Consistent marginals for the spin-½ Heisenberg comb with two-spin teeth

Each cell n ∈ ℤ has spins aₙ, bₙ and cₙ of length ½ (ħ = 1), and

H = Σₙ [aₙ·aₙ₊₁ + 1.5 aₙ·bₙ − 0.5 bₙ·cₙ].

Bound the ground-state energy per cell, e, by requiring a cluster's density matrix to look translation invariant.

Gaps and percentages come from the printed, rounded numbers, unless stated otherwise.

On the consecutive sites a₁, b₁, c₁, a₂, b₂, c₂, a₃ (written a₁…a₃), sharing each term equally among its copies gives

K = (1/2) (a₁·a₂ + a₂·a₃) + (3/4) (a₁·b₁ + a₂·b₂) − (1/4) (b₁·c₁ + b₂·c₂),

whose translates add up to H. The sectors of K begin at −1.3039 for total spin ½ (14 multiplets), −1.285 for 3/2 (14), −0.724 for 5/2 (6) and 0.5 for 7/2 (1). So e ≥ −1.3039 (bounds are verified and rounded outwards). Averaged over translations, the true state has the same reduced density matrix (marginal) on a₁…a₂ and a₂…a₃, and minimizing ⟨K⟩ under that condition raises the bound to −1.2565. To see what matters, each row below requires one more operator to have the same mean on all its copies in the cluster. Each was picked for its gain and simplicity, from up to 13 tried at that step.

operator | copies' means in the previous optimal density matrix | e ≥ | part of the full gain so far | lost if only this row is dropped (from unrounded values)
aₙ·bₙ | −0.69, −0.56 | −1.2774 | 56% | 45%
aₙ·cₙ | −0.25, −0.13 | −1.2668 | 78% | 26%
cₙ·aₙ₊₁ | 0.17, 0.25 | −1.2591 | 95% | 15%
bₙ·aₙ₊₁ | 0.160, 0.183 | −1.2574 | 98% | 4%

The multipliers of these conditions add terms that cancel between translates. Rounded, they give the certificate

K′ = 0.5 a₁·a₂ + 0.5 a₂·a₃ + 0.2 a₁·b₁ + 1.3 a₂·b₂ − 0.25 b₁·c₁ − 0.25 b₂·c₂ − 0.2 a₁·c₁ + 0.2 a₂·c₂ − 0.1 c₁·a₂ + 0.1 c₂·a₃ − 0.1 b₁·a₂ + 0.1 b₂·a₃.

The sectors of K′ begin at −1.25792 for total spin ½, −1.241 for 3/2, −1.147 for 5/2 and 0.5 for 7/2. So e ≥ −1.2580. The last row's −1.2574 uses the multipliers before rounding, and the full −1.2565 uses all the conditions, in separate certificates.

Matrix-product states of bond dimension χ give e ≤ −1.204 (χ = 2), −1.2320 (χ = 4), −1.2353 (χ = 8), −1.2362 (χ = 16) and −1.2365 (χ = 32). The best product state found has −0.7500, so the correlation energy is about 0.4865. The table's three lower bounds impose no condition, equal means for the terms of H, and equal marginals. The gap from the third to −1.2365 is given relative to the correlation energy.

best cluster tried of each length | states | no condition | terms of H | marginals | gap | time
a₁…a₂ | 16 | −1.358 | −1.358 | −1.358 | 25% | 0.3 s
a₁…b₂ | 32 | −1.343 | −1.337 | −1.337 | 21% | 0.03 s
a₁…c₂ | 64 | −1.337 | −1.337 | −1.337 | 21% | 0.05 s
a₁…a₃ | 128 | −1.3039 | −1.2665 | −1.2565 | 4.1% | 0.07 s
c₁…a₄ | 256 | −1.3039 | −1.2665 | −1.251 | 3.0% | 0.06 s
b₁…a₄ | 512 | −1.321 | −1.2665 | −1.2450 | 1.7% | 0.1 s
a₁…a₄ | 1024 | −1.281 | −1.253 | −1.2414 | 1.0% | 0.3 s
a₁…b₄ | 2048 | −1.274 | −1.250 | −1.2413 | 0.99% | 1 s
a₁…c₄ | 4096 | −1.267 | −1.249 | −1.2413 | 0.99% | 6 s

Hence −1.2413 ≤ e ≤ −1.2365. The lower bound comes from the marginals on a₁…c₄, by a separate certificate that is not printed. On a₁…c₄, operators outside H close 62% of the gap left at −1.249.

uncertified mean | optimum on 7 spins | on 12 | trial state
aₙ·aₙ₊₁ | −0.213 | −0.183 | −0.169
aₙ·bₙ | −0.645 | −0.659 | −0.666
bₙ·cₙ | 0.152 | 0.141 | 0.136
aₙ·cₙ | −0.162 | −0.150 | −0.145
cₙ·aₙ₊₁ | 0.161 | 0.118 | 0.104
bₙ·aₙ₊₁ | 0.167 | 0.144 | 0.134

The optimum has entropy 1.43 bits on a₁…a₃ but 2.10 on a₁…a₂, a drop that no translation-invariant state can have. On a₁…c₄ the drop is 1.4 bits.

With coefficient g on O = bₙ·cₙ, equal marginals within a₁…a₄ and freshly optimized trial states with χ ≤ 16 give:

g | e ≥ | e ≤ | product state | gap | ⟨O⟩ at the optimum | in the trial state
−0.25 | −1.2116 | −1.2079 | −0.6875 | 0.71% | 0.092 | 0.086
−0.5 | −1.2414 | −1.2362 | −0.7500 | 1.1% | 0.141 | 0.135
−0.75 | −1.2805 | −1.2740 | −0.8125 | 1.4% | 0.169 | 0.164
−1 | −1.3253 | −1.3176 | −0.8750 | 1.7% | 0.187 | 0.183
−1.5 | −1.4246 | −1.4154 | −1.0000 | 2.2% | 0.208 | 0.205